Two-sided bounds on the three lowest P° levels of charges −1, −3, +6 with masses 10, 1, ∞

Particles 1, 2 and 3 have charges −1, −3, +6 and masses 10, 1, ∞, and move in continuous space. With ħ = 1,
H = p₁²/20 + p₂²/2 − 6/r₁ − 18/r₂ + 3/r₁₂,
where r₁ and r₂ are measured from particle 3.
The P° sector has L = 1 and odd parity. Its continuum starts at E∞ = −180, the 1s energy of the pair (1, 3). Enclose its lowest levels E₁ ≤ E₂ ≤ E₃, relative to the binding energies Bₖ = E∞ − Eₖ.

Bounds and the final ranges are rounded outwards (lower ends down, upper ends up). Gaps, shortfalls and percentages come from the printed numbers, unless stated otherwise.

Dropping the repulsion. Removing the positive term 3/r₁₂ lowers every level and leaves the hydrogenic energies −180/n₁² − 162/n₂², of which those with both particles above 1s lie in the continuum. So E₁ ≥ −220.50 (1s2p), E₂ ≥ −207.00 (2p1s), E₃ ≥ −198.00 (1s3p) and E₄ ≥ −190.13 (1s4p). Particle 1's orbital is named first. The radial functions begin 1s ∝ exp(−60r₁), 2p ∝ r₁ exp(−30r₁), 2p ∝ r₂ exp(−9r₂), 1s ∝ exp(−18r₂), 3p ∝ r₂(1 − 3r₂) exp(−6r₂) and 4p ∝ r₂(1 − 4.5r₂ + 4.05r₂²) exp(−4.5r₂).

Bazley's projection. Part of the repulsion can be put back: summed over the lowest j of these states, Cauchy–Schwarz gives 1/r₁₂ ≥ Σ |m⟩(D⁻¹)ₘₙ⟨n| with Dₘₙ = ⟨m|r₁₂|n⟩. For 1s2p, 2p1s, 1s3p and 1s4p,
D ≈ [0.279, −0.00323, −0.0980, −0.0410; −0.00323, 0.120, −0.00151, −9.36e-4; −0.0980, −0.00151, 0.695, −0.209; −0.0410, −9.36e-4, −0.209, 1.28],
3D⁻¹ ≈ [11.5, 0.338, 1.82, 0.666; 0.338, 25.0, 0.116, 0.0481; 1.82, 0.116, 4.83, 0.847; 0.666, 0.0481, 0.847, 2.50],
whose diagonal keeps 85%, 76%, 81% and 74% of their mean repulsions 13.5, 33.0, 6.00 and 3.37. Adding such a matrix, unrounded, to the j energies and diagonalizing gives the bounds below, for some of the j tried. States left out keep their energies, and are named in brackets where they set a bound.
j | up to | E₁ ≥ | E₂ ≥ | E₃ ≥ | E₄ ≥
1 | 1s2p | −209.75 | −207.00 (2p1s) | −198.00 (1s3p) | −190.13 (1s4p)
2 | 2p1s | −209.75 | −198.00 (1s3p) | −190.13 (1s4p) | −186.48 (1s5p)
3 | 1s3p | −209.35 | −193.30 | −190.13 (1s4p) | −186.48 (1s5p)
4 | 1s4p | −209.24 | −193.12 | −187.46 | −186.48 (1s5p)
5 | 1s5p | −209.19 | −193.07 | −187.38 | −184.73
14 | 1s13p | −209.11 | −192.99 | −187.30 | −184.67

Temple and Lehmann. Take the bound on E₄ as ρ = −184.67. No level lies between E₃ and ρ, so (H − E₃)(H + 184.67) ≥ 0. Any ψ with ⟨H⟩ < −184.67 and variance σ² then gives E₃ ≥ ⟨H⟩ − σ²/(−184.67 − ⟨H⟩). Temple's bound uses the third Rayleigh–Ritz function, and Lehmann's the function that maximizes the right-hand side, among
ψ = [w₂P(Ω) + w₁P(Ω − 2)] exp(−60r₁ − 3.8r₂) + [w₁P(Ω − 1) + w₂P(Ω − 2)] exp(−7.5r₁ − 18r₂) + [w₂P(Ω − 2) + w₁P(Ω − 3)] exp(−60r₁ − 15r₂) + [w₂P(Ω − 2) + w₁P(Ω − 3)] exp(−69r₁ − 69r₂),
where wⱼ = xⱼ + iyⱼ, and each P(n) is any polynomial of degree n in r₁, r₂, r₁₂ (absent for n < 0). For φ = w₂ exp(−60r₁ − 3.8r₂), with θᵢ the angle at particle i,
Hφ/φ ≈ −187.22 − 10.4/r₂ + 3/r₁₂,
[H, r₁₂]φ/φ ≈ −2.1/r₁₂ + 6 cos θ₁ + 3.8 cos θ₂ + w₁/(w₂r₁₂),
so a factor 1 + 2.73r₁₂ cancels φ's pole at r₁₂ = 0. The table gives the Ritz upper bound, that function's variance, the two lower bounds, and the gap from Lehmann to Ritz.
Ω | terms | Ritz | σ² | Temple | Lehmann | gap/B₃ | seconds
1 | 5 | −170.6 | 46.4 | – | – | – | 0.01
2 | 18 | −187.03 | 0.828 | −187.39 | −187.33 | 0.043 | 0.04
3 | 48 | −187.035 | 0.397 | −187.21 | −187.097 | 0.0088 | 0.1
4 | 103 | −187.03707 | 0.1111 | −187.085 | −187.048 | 0.0016 | 0.3
5 | 191 | −187.03738 | 0.0193 | −187.0456 | −187.0398 | 3.4e-4 | 1
Up to Ω = 1 the Ritz value exceeds −184.67, so no lower bound is given. Interval arithmetic certifies −187.0398 ≤ E₃ ≤ −187.03738, and the upper bound gives the scale B₃ ≈ 7.037.

A certificate of 10 terms:
ψ = (1 − 3.66r₂ + 2.49r₂² + 0.492r₂²r₁₂ − 0.249r₂r₁₂²) w₂ exp(−60r₁ − 3.8r₂) + (0.0166 − 0.0239r₂) w₁ exp(−60r₁ − 3.8r₂) + (−1.41r₂ + 1.47r₁₂) w₂ exp(−60r₁ − 15r₂) + (−0.114) w₁ exp(−60r₁ − 15r₂)
has ⟨H⟩ ≈ −187.0339 and σ² ≈ 0.188. Subtracting 0.188/2.3639 gives E₃ ≥ −187.114, which is 0.011 B₃ short of the upper bound. Refitting without each term in turn, with unrounded coefficients, multiplies the shortfall by 20, 14, 4.9, 1.3, 1.3, 1.1, 1.1, 1.9, 3.0, 1.2.

Lehmann's bound on E₃ at Ω = 4, with other proved values of ρ, each rounded down, and its shortfall from the upper bound −187.03738:
level that ρ bounds, and how | ρ | E₃ ≥ | shortfall/B₃
E₄, Bazley, j = 2 | −186.48 | −187.085 | 0.0068
E₄, as above | −184.67 | −187.048 | 0.0015
Lehmann's method can also skip a level. Bazley gives E₅ ≥ −183.24, and if (H − E)(H + 183.24) is negative on a two-dimensional space, then two levels lie in between, so E₃ > E. At Ω = 4 that gives E₃ ≥ −187.044, and cuts the shortfall from 0.0015 to 9.4e-4 B₃.

Level 2. The lower bound on E₃, rounded down, now serves as ρ = −187.04, with
ψ = [w₂P(Ω) + w₁P(Ω − 2)] exp(−60r₁ − 6.5r₂) + [w₁P(Ω − 1) + w₂P(Ω − 2)] exp(−13r₁ − 18r₂) + [w₂P(Ω − 2) + w₁P(Ω − 3)] exp(−69r₁ − 69r₂). Its first term has Hφ/φ ≈ −201.125 − 5/r₂ + 3/r₁₂.
Ω | terms | Ritz | σ² | Temple | Lehmann | gap/B₂ | seconds
1 | 5 | −190.2 | 81.1 | −216 | −209 | 1.5 | 0.02
2 | 17 | −192.32 | 13.65 | −195.0 | −192.98 | 0.053 | 0.04
3 | 43 | −192.496 | 3.89 | −193.21 | −192.587 | 0.0073 | 0.1
4 | 89 | −192.510 | 0.836 | −192.67 | −192.531 | 0.0017 | 0.4
5 | 161 | −192.5112 | 0.223 | −192.552 | −192.5156 | 3.5e-4 | 1
6 | 265 | −192.51130 | 0.0339 | −192.5175 | −192.51206 | 6.1e-5 | 4
At Ω = 2, by the unrounded values, Lehmann gives up about 0.088 in ⟨H⟩ to cut σ² from 13.65 to 3.86. So −192.51206 ≤ E₂ ≤ −192.51130, and the upper bound gives the scale B₂ ≈ 12.51.

A certificate of 9 terms:
ψ = (1 − 2r₂ + 0.87r₁₂ − 1.7r₁₂² − 5.4r₂³ + 0.91r₁₂³) w₂ exp(−60r₁ − 6.5r₂) + (−0.065 + 0.55r₁ − r₁²) w₁ exp(−13r₁ − 18r₂)
has ⟨H⟩ ≈ −192.476 and σ² ≈ 0.819. Subtracting 0.819/5.436 gives E₂ ≥ −192.63, which is 0.0095 B₂ short of the upper bound. Refitted without each term in turn, the shortfall grows by factors of 41, 8.9, 2.5, 2.0, 48, 1.5, 1.3, 1.2, 1.2.

What mattered for E₂. With the space at Ω = 4 restricted in one way at a time, the unrounded bounds lie this far from the unrounded Ritz value at Ω = 6, in units of B₂:
restriction | terms | Ritz above | Lehmann below
full space | 89 | 8.1e-5 | 0.0015
without exp(−13r₁ − 18r₂) | 59 | 2.7e-4 | 0.0030
without exp(−69r₁ − 69r₂) | 75 | 1.0e-4 | 0.0025
no r₁₂ in P | 46 | 1.8e-4 | 0.012
even powers of r₁₂ in P | 59 | 1.3e-4 | 0.0088
P linear in r₁₂ | 72 | 8.2e-5 | 0.0017
P quadratic in r₁₂ | 84 | 8.1e-5 | 0.0015
only the factor w₂ | 55 | 6.1e-4 | 0.0049
exact cusps for each factor and exponential | 51 | 3.8e-4 | 0.017

Level 1. The lower bound on E₂, rounded down, now serves as ρ = −192.6, with
ψ = [w₂P(Ω) + w₁P(Ω − 2)] exp(−60r₁ − 9.8r₂) + [w₁P(Ω − 1) + w₂P(Ω − 2)] exp(−20r₁ − 18r₂) + [w₂P(Ω − 2) + w₁P(Ω − 3)] exp(−69r₁ − 69r₂). Its first term has Hφ/φ ≈ −228.02 + 1.6/r₂ + 3/r₁₂.
Ω | terms | Ritz | σ² | Temple | Lehmann | gap/B₁ | seconds
0 | 1 | −205 | 178 | −220 | −220 | 0.53 | 0.01
1 | 5 | −207.98 | 17.6 | −209.2 | −208.51 | 0.019 | 0.01
2 | 17 | −208.140 | 3.07 | −208.34 | −208.198 | 0.0021 | 0.05
3 | 43 | −208.15024 | 0.541 | −208.186 | −208.1600 | 3.5e-4 | 0.2
4 | 89 | −208.15079 | 0.127 | −208.1590 | −208.1526 | 6.4e-5 | 0.4
5 | 161 | −208.15083 | 0.0186 | −208.1521 | −208.15112 | 1.0e-5 | 1
6 | 265 | −208.150837 | 0.00255 | −208.15101 | −208.150884 | 1.7e-6 | 4
At Ω = 2, by the unrounded values, Lehmann gives up about 0.019 in ⟨H⟩ to cut σ² from 3.07 to 1.19. So −208.150884 ≤ E₁ ≤ −208.150837, and the upper bound gives the scale B₁ ≈ 28.15.

A certificate of 8 terms:
ψ = (1 + 0.85r₂ + 1.5r₁₂ + 5.8r₂² − 3.3r₁₂² + 2.8r₁₂³) w₂ exp(−60r₁ − 9.8r₂) + (−0.085 + 0.52r₁) w₁ exp(−20r₁ − 18r₂)
has ⟨H⟩ ≈ −208.1435 and σ² ≈ 0.818. Subtracting 0.818/15.5435 gives E₁ ≥ −208.197, which is 0.0016 B₁ short of the upper bound. Refitted without each term in turn, the shortfall grows by factors of 160, 2.1, 4.7, 6.9, 2.1, 1.4, 1.8, 1.6.

Uncertified moments of three trial functions for E₁, where a cusp is the mean logarithmic slope of ψ at contact:
function | Ritz, Ω = 2 | Lehmann, Ω = 2 | Ritz, Ω = 6
⟨r₁⟩ | 0.02503 | 0.02505 | 0.02502
⟨r₂⟩ | 0.3307 | 0.3230 | 0.3328
⟨r₁₂⟩ | 0.3320 | 0.3244 | 0.3341
⟨1/r₁₂⟩ | 3.754 | 3.824 | 3.744
cusp in r₁ (Kato's value: −60) | −60.02 | −60.00 | −60.00

Bazley's slack. At j = 14, with an eigenvector of about 0.992 1s2p − 0.12 1s3p − 0.035 1s4p − 0.017 1s5p + …, the bound E₁ ≥ −209.11 falls short of the best upper bound by 0.034 B₁. By the unrounded bounds, adding the single state 2s2p recovers 0.023% of the shortfall, 2p2s 0.41%, 2p3s 0.0076%, 2p3d 0.24% and 3s2p 0.0019%. Adding 2s3p recovers under 0.001%. These gains needn't add, and these states together recover 0.71%.

What follows. Far out, particle 2 feels −15/r, so B = 112.5/ν² defines an effective quantum number ν. The last 3 columns show how far each lower bound falls short of the best upper one, divided by that level's scale.
k | Bₖ | ν | no repulsion | Bazley | Lehmann
1 | 28.150837 to 28.150884 | 1.99908 to 1.99909 | 0.44 | 0.034 | 1.7e-6
2 | 12.51130 to 12.51206 | 2.9985 to 2.9987 | 1.2 | 0.038 | 6.1e-5
3 | 7.03738 to 7.03980 | 3.9975 to 3.9983 | 1.6 | 0.037 | 3.4e-4